Concavity between exact solutions for a cosh-type well in two-dimensional hyperbolic space

(a) A particle in two-dimensional hyperbolic space of curvature −1 has H = −∇² + V with V = (1/4) cosh⁴r − (13/4) cosh²r (ħ²/2m = 1), where r is the distance from a fixed point. E₀ is its lowest energy. Enclose E₀ using nearby potentials whose lowest states are known in closed form.
(b) As in (a), with V = cosh⁴r − 7 cosh²r.
(c) As in (a), with V = (9/4) cosh⁴r − (45/4) cosh²r.

Bounds, including those on roots, are rounded outwards (lower ones down, upper ones up). Gaps and percentages come from the rounded numbers as printed.

(a) The ground state has no node, so work among radial states. Here ∇²ψ = ψ″ + ψ′ coth r, with weight sinh r. Put y = sech²r ∈ (0, 1], so that y′ = −2y tanh r, tanh²r = 1 − y and V = 1/(4y²) − 13/(4y).

Let λ be the coefficient of 1/y in V, here −13/4. The lowest level E(λ) is a minimum of linear functions, so it is concave. With φ = e^(−(1/4)cosh²r),
  Hφ = [(λ + 7/4)/y − 1/2]φ
  H((1/y)φ) = [(λ + 15/4)/y² − 17/(2y) + 2]φ
  H((1/y²)φ) = [(λ + 23/4)/y³ − 49/(2y²) + 12/y]φ
At λ = −2N − 7/4, H keeps polynomials of degree N in 1/y, times φ. The N + 1 eigenfunctions so found have at most N nodes, so they are the lowest.

N = 0, λ = −7/4: E = −1/2.

N = 1, λ = −15/4: the matrix [[−1/2, 2], [−2, −17/2]] has the characteristic polynomial E² + 9E + 33/4, with lowest root −9/2 − 2√3, between −7.9642 and −7.9641.

N = 2, λ = −23/4: the matrix [[−1/2, 2, 0], [−4, −17/2, 12], [0, −2, −49/2]] has the characteristic polynomial E³ + 67E²/2 + 1027E/4 + 2497/8, with lowest root between −22.8705 and −22.8704.

The chord from N = 0 to 1 lies under the curve, so E₀ ≥ (1/4)(−0.5) + (3/4)(−7.9642) ≥ −6.0982. The chord from N = 2 to 1, continued, lies over it: E₀ ≤ (5/4)(−7.9641) − (1/4)(−22.8705) ≤ −4.2375.

So −6.0982 ≤ E₀ ≤ −4.2375, a gap of 37% of the zero-point energy (5.06). Numerically (uncertified) E₀ ≈ −5.50389. On the same scale the lower bound misses it by 12%, and the upper by 25%.

(b) Put y = sech²r ∈ (0, 1], so that y′ = −2y tanh r, tanh²r = 1 − y and V = 1/y² − 7/y.

Let λ be the coefficient of 1/y in V, here −7. With φ = e^(−(1/2)cosh²r),
  Hφ = [(λ + 4)/y − 1]φ
  H((1/y)φ) = [(λ + 8)/y² − 11/y + 2]φ
  H((1/y²)φ) = [(λ + 12)/y³ − 29/y² + 12/y]φ
At λ = −4N − 4, H keeps polynomials of degree N in 1/y, times φ.

N = 0, λ = −4: E = −1.

N = 1, λ = −8: the matrix [[−1, 2], [−4, −11]] has the characteristic polynomial E² + 12E + 19, with lowest root −6 − √17, between −10.1232 and −10.1231.

N = 2, λ = −12: the matrix [[−1, 2, 0], [−8, −11, 12], [0, −4, −29]] has the characteristic polynomial E³ + 41E² + 423E + 831, with lowest root between −25.9146 and −25.9145.

The chord from N = 0 to 1 lies under the curve, so E₀ ≥ (1/4)(−1) + (3/4)(−10.1232) ≥ −7.8424. The chord from N = 2 to 1, continued, lies over it: E₀ ≤ (5/4)(−10.1231) − (1/4)(−25.9146) ≤ −6.1752.

So −7.8424 ≤ E₀ ≤ −6.1752, a gap of 34% of the zero-point energy (4.87). Numerically (uncertified) E₀ ≈ −7.37836. On the same scale the lower bound misses it by 9.5%, and the upper by 25%.

(c) Put y = sech²r ∈ (0, 1], so that y′ = −2y tanh r, tanh²r = 1 − y and V = 9/(4y²) − 45/(4y).

Let λ be the coefficient of 1/y in V, here −45/4. With φ = e^(−(3/4)cosh²r),
  Hφ = [(λ + 27/4)/y − 3/2]φ
  H((1/y)φ) = [(λ + 51/4)/y² − 27/(2y) + 2]φ
  H((1/y²)φ) = [(λ + 75/4)/y³ − 67/(2y²) + 12/y]φ
At λ = −6N − 27/4, H keeps polynomials of degree N in 1/y, times φ.

N = 0, λ = −27/4: E = −3/2.

N = 1, λ = −51/4: the matrix [[−3/2, 2], [−6, −27/2]] has the characteristic polynomial E² + 15E + 129/4, with lowest root −15/2 − 2√6, between −12.399 and −12.3989.

N = 2, λ = −75/4: the matrix [[−3/2, 2, 0], [−12, −27/2, 12], [0, −6, −67/2]] has the characteristic polynomial E³ + 97E²/2 + 2475E/4 + 12723/8, with lowest root between −29.1381 and −29.138.

The chord from N = 0 to 1 lies under the curve, so E₀ ≥ (1/4)(−1.5) + (3/4)(−12.399) ≥ −9.6743. The chord from N = 2 to 1, continued, lies over it: E₀ ≤ (5/4)(−12.3989) − (1/4)(−29.1381) ≤ −8.2141.

A rough trial state does no better. Take ψ = (1 − 2y/3)φ with φ = sech⁴r, so that ψ′/φ = (4y − 4) tanh r. Averaging over the normalized φ², ⟨yⁿ⁺¹⟩/⟨yⁿ⟩ = (2n + 7)/(2n + 9), so ⟨1/y²⟩ = 7/3, ⟨1/y⟩ = 7/5, ⟨y⟩ = 7/9, ⟨y²⟩ = 7/11 and ⟨y³⟩ = 7/13. Then
  norm = ⟨1 − 4y/3 + 4y²/9⟩ = 1 − 28/27 + 28/99 = 73/297
  kinetic = ⟨16 − 48y + 48y² − 16y³⟩ = 16 − 112/3 + 336/11 − 112/13 = 256/429
  potential = ⟨9/(4y²) − 57/(4y) + 16 − 5y⟩ = 21/4 − 399/20 + 16 − 35/9 = −233/90
and E₀ ≤ (256/429 − 233/90)/(73/297) = −76917/9490 < −8.1050.

So −9.6743 ≤ E₀ ≤ −8.2141, a gap of 31% of the zero-point energy (4.76). Numerically (uncertified) E₀ ≈ −9.30244. On the same scale the lower bound misses it by 7.8%, and the upper bounds −8.2141 and −8.1050 by 23% and 25%.